Bound states of a tree with six attractive vertices and one lead

The wires are AB, AC, CD, CF, DE, DG, EH, HI, IJ, IK, KL, KM, KN of length 1. A half-infinite lead starts at J. A continuous ψ has the energy ∫ψ′² + Σαψ(vertex)², with α = −2 at A, E and F; α = −1 at B, C and M; α = 0 at D and G; α = 1 at H, I, J, K, L and N. Count the levels λ = −κ² below the continuum, and bound them.

Bounds on λ and κ are rounded outwards (lower ones down, upper ones up), and for the supersolution κ coth κℓ is rounded down and κ/sinh κℓ up. Percentages and factors come from the printed bounds, and are rounded up.

For given vertex values, named after the vertices, the least energy is approached with ψ linear on the wires and nearly constant on the leads:

2C² + 3D² − F² + G² + 3H² + 4I² + 2J² + 5K² + 2L² + 2N² − 2AB − 2AC − 2CD − 2CF − 2DE − 2DG − 2EH − 2HI − 2IJ − 2IK − 2KL − 2KM − 2KN
= −(F + C)² + (G − D)² + 2(J − I/2)² + 2(L − K/2)² + 2(N − K/2)² + 3(C − A/3 − D/3)² − (1/3)(A + 3B + D)² + 3(B + D/3)² + (5/3)(D − 3E/5)² − (3/5)(E + 5H/3)² + (14/3)(H − 3I/14)² + (23/7)(I − 7K/23)² + (85/23)(K − 23M/85)² − (23/85)M².

With four negative squares, there are exactly four negative levels.

Cutting every wire at its midpoint lowers all levels, and forcing ψ = 0 at a vertex's neighbours raises the lowest. Either way, each attractive vertex is left at the centre of a star, whose κ solves one equation.

vertex | cut star | pinned star
A, E | κ[2 tanh(κ/2)] = 2, κ ≤ 1.544 | unbound: Σ1/ℓ = 2 ≥ 2
B, M | κ[tanh(κ/2)] = 1, κ ≤ 1.544 | unbound: Σ1/ℓ = 1 ≥ 1
C | κ[3 tanh(κ/2)] = 1, κ ≤ 0.84 | unbound: Σ1/ℓ = 3 ≥ 1
F | κ[tanh(κ/2)] = 2, κ ≤ 2.4 | κ[coth(κ)] = 2, κ ≥ 1.91

So −5.76 ≤ λ₁ ≤ −3.64.

For given vertex values, the least energy plus κ²∫ψ² is a quadratic form. Its matrix Q has the diagonal α + κ×(leads) + Σκ coth κℓ and the off-diagonals −κ/sinh κℓ. At κ = 1.99, (κ coth κℓ, κ/sinh κℓ) is (2.065, 0.555) for ℓ = 1. Rounded down and applied to (3, 2, 6, 1, 1, 52, 1, 1, 1, 1, 1, 1, 1, 1), Q gives

A: 2.130×3 − 0.555×(2 + 6) = 1.95
B: 1.065×2 − 0.555×3 = 0.465
C: 5.195×6 − 0.555×(3 + 1 + 52) = 0.09
D: 6.195×1 − 0.555×(6 + 1 + 1) = 1.755
E: 2.130×1 − 0.555×(1 + 1) = 1.02
F: 0.065×52 − 0.555×6 = 0.05
G: 2.065×1 − 0.555×1 = 1.51
H: 5.130×1 − 0.555×(1 + 1) = 4.02
I: 7.195×1 − 0.555×(1 + 1 + 1) = 5.53
J: 5.055×1 − 0.555×1 = 4.5
K: 9.260×1 − 0.555×(1 + 1 + 1 + 1) = 7.04
L: 3.065×1 − 0.555×1 = 2.51
M: 1.065×1 − 0.555×1 = 0.51
N: 3.065×1 − 0.555×1 = 2.51

Such a positive vector with no negative row (a supersolution) makes Q positive semidefinite, so λ₁ ≥ −3.9601. In general Q has one negative pivot for each level below −κ². Take the pivots from A to N.

At κ = 1.986 they are 2.12, 0.917, 5.02, 6.13, 2.07, 0.00011, 1.71, 4.95, 7.12, 5.00, 9.21, 3.03, 1.03, 3.03, and at 1.985 the negative one is F's −0.00088, so −3.9442 ≤ λ₁ ≤ −3.9402.
At κ = 1.367 they are 1.11, 0.058, −1.09, 5.18, 1.01, 0.012, 0.876, 3.07, 5.49, 3.82, 7.12, 2.48, 0.477, 2.46, and at 1.366 the negative ones are C's −1.2 and F's −0.041, so −1.8687 ≤ λ₂ ≤ −1.8659.
At κ = 0.887 they are 0.499, −1.30, 3.05, 3.49, 0.277, −1.04, 0.863, 0.209, 1.05, 2.40, 5.03, 2.10, 0.084, 1.76, and at 0.886 the negative ones are B's −1.3, F's −1.0 and N's −0.90, so −0.7868 ≤ λ₃ ≤ −0.7849.
At κ = 0.741 they are 0.353, −2.19, 2.72, 3.22, 0.094, −1.24, 0.290, −23.1, 4.57, 2.73, 5.51, 2.03, 0.014, 0.080, and at 0.74 the negative ones are B's −2.2, F's −1.2, H's −24 and N's −0.015, so −0.5491 ≤ λ₄ ≤ −0.5476.

Against those upper bounds, κ² of the deepest cut stars overstates the binding energies by at most 47%, 28%, a factor of 3.1 and a factor of 4.4, and the supersolution, with κ set just above the numerical ground state's, overstates the first by at most 0.51%.

With R the inverse of the zero-energy form's matrix, changing one α by −1/Rᵥᵥ makes that form singular, and a level passes through zero.

vertex | α | Rᵥᵥ | the count becomes
A | −2 | 0 | 4 for every α
B | −1 | 33/92 | 5 for α < −125/33 ≈ −3.79
C | −1 | 33/92 | 5 for α < −125/33 ≈ −3.79
D | 0 | 21/92 | 5 for α < −92/21 ≈ −4.38
E | −2 | −95/92 | 3 for α ≥ −98/95 ≈ −1.03
F | −2 | −59/92 | 3 for α ≥ −26/59 ≈ −0.441
G | 0 | 113/92 | 5 for α < −92/113 ≈ −0.814
H | 1 | 21/92 | 5 for α < −71/21 ≈ −3.38
I | 1 | 7/23 | 5 for α < −16/7 ≈ −2.29
J | 1 | 53/92 | 5 for α < −39/53 ≈ −0.736
K | 1 | 0 | 4 for every α
L | 1 | 1/2 | 5 for α < −1
M | −1 | −85/23 | 3 for α ≥ −62/85 ≈ −0.729
N | 1 | 1/2 | 5 for α < −1